Three strictly correlated electrons in a dot of 14 squares

In the continuous plane, the density ρ is constant on unit squares, listed with their lowest corners: A (1,0) 0.3, B (0,1) 0.1, C (1,1) 0.2, D (2,1) 0.2, E (3,1) 0.3, F (4,1) 0.4, G (2,2) 0.1, H (3,2) 0.2, J (4,2) 0.3, K (5,2) 0.4, L (2,3) 0.1, M (3,3) 0.1, P (4,3) 0.2, Q (2,4) 0.1. Pairs at distance d repel with w = 1/d. V is the least mean repulsion of any plan, a joint distribution of the 3 positions with density ρ.

Bounds on V are rounded outwards (lower ones down, upper ones up). Gaps come from the printed numbers.

With ∫rρ = (10.4, 6.3) and ∫r²ρ = 58.40, the mean d² of a pair is at most (58.40 − 147.85/3) ≈ 9.12, which would need a fixed centre of mass. As w is falling and convex in d², V ≥ 0.993.

A plan on cell centres becomes a continuous one, with the same distances, when all particles slide together across their cells. This one gives V ≤ 1.230:
probability | cells | d² | repulsion, rounded
0.1 | AFM | 10, 13, 5 | 0.316 + 0.277 + 0.447 = 1.040
0.2 | AHK | 8, 20, 4 | 0.354 + 0.224 + 0.500 = 1.078
0.1 | BEJ | 9, 17, 2 | 0.333 + 0.243 + 0.707 = 1.283
0.1 | CEJ | 4, 10, 2 | 0.500 + 0.316 + 0.707 = 1.523
0.1 | CFP | 9, 13, 4 | 0.333 + 0.277 + 0.500 = 1.110
0.1 | DFP | 4, 8, 4 | 0.500 + 0.354 + 0.500 = 1.354
0.1 | DJQ | 5, 9, 8 | 0.447 + 0.333 + 0.354 = 1.134
0.1 | EKL | 5, 5, 10 | 0.447 + 0.447 + 0.316 = 1.210
0.1 | FGK | 5, 2, 9 | 0.447 + 0.707 + 0.333 = 1.487

For a lower bound, take any plan and round each coordinate up or down at random, independently and without bias, to a mesh of spacing h. That adds a variance of h²/6 on average, so if w″ ≤ κ the repulsion rises by at most κh²/6 for each pair and axis, or κh² in all. Lowering 1/d to (3c² − d²)/(2c³) for d < c makes κ = 2/c³. Whatever the plan, each cell's weight goes equally to its corners, giving node occupations m. So for any potential u on the nodes, the rounded plan costs at least the mesh bound, Σmu + min(repulsion − Σu), minimized over all their configurations. For h = 1 and c = 2.6, with an optimal u rounded:
y = 0, x = 1, 2: m = 0.075, 0.075; u = 0.061, 0.165
y = 1, x = 0, 1, 2, 3, 4, 5: m = 0.025, 0.15, 0.175, 0.125, 0.175, 0.1; u = 0, 0.142, 0.292, 0.405, 0.438, 0.337
y = 2, x = 0, 1, 2, 3, 4, 5, 6: m = 0.025, 0.075, 0.125, 0.2, 0.3, 0.275, 0.1; u = 0.015, 0.159, 0.351, 0.489, 0.522, 0.419, 0.247
y = 3, x = 2, 3, 4, 5, 6: m = 0.05, 0.125, 0.2, 0.225, 0.1; u = 0.287, 0.424, 0.46, 0.377, 0.213
y = 4, x = 2, 3, 4, 5: m = 0.05, 0.075, 0.075, 0.05; u = 0.185, 0.256, 0.279, 0.22
y = 5, x = 2, 3: m = 0.025, 0.025; u = 0.07, 0.106
Rounded down, Σmu is 1.0310 and the minimum is 0.0176, with particles at (4, 2), (4, 2) and (2, 5).

Finer meshes, with upper bounds from sliding plans across cells of side h (the best of which stands for V in gap/V), give
h | nodes | c | mesh bound | κh², rounded up | V ≥ | V ≤ | gap/V | time
1 | 26 | 2.6 | 1.048 | 0.114 | 0.934 | 1.230 | 26% | 0.02 s
1/2 | 79 | 2.2 | 1.116 | 0.047 | 1.069 | 1.172 | 8.9% | 0.1 s
1/3 | 160 | 2.1 | 1.130 | 0.024 | 1.106 | 1.161 | 4.8% | 0.5 s
1/4 | 269 | 2 | 1.138 | 0.016 | 1.122 | 1.157 | 3.0% | 2 s

Averages over the finest plan (uncertified):
one electron in | the others' centre | nearest neighbour
A, around (1.5, 0.5) | (4.2, 2.4) | 2.9
B, around (0.5, 1.5) | (4.2, 2.2) | 3.0
C, around (1.5, 1.5) | (4.5, 2.3) | 2.7
D, around (2.5, 1.5) | (4.3, 2.8) | 2.2
E, around (3.5, 1.5) | (3.4, 2.6) | 2.0
F, around (4.5, 1.5) | (3.0, 2.3) | 2.0
G, around (2.5, 2.5) | (4.2, 1.9) | 2.2
H, around (3.5, 2.5) | (3.4, 1.4) | 2.0
J, around (4.5, 2.5) | (2.8, 2.1) | 1.9
K, around (5.5, 2.5) | (2.7, 1.8) | 2.1
L, around (2.5, 3.5) | (4.1, 1.8) | 2.4
M, around (3.5, 3.5) | (3.2, 1.3) | 2.1
P, around (4.5, 3.5) | (3.2, 1.6) | 2.1
Q, around (2.5, 4.5) | (3.8, 1.8) | 2.9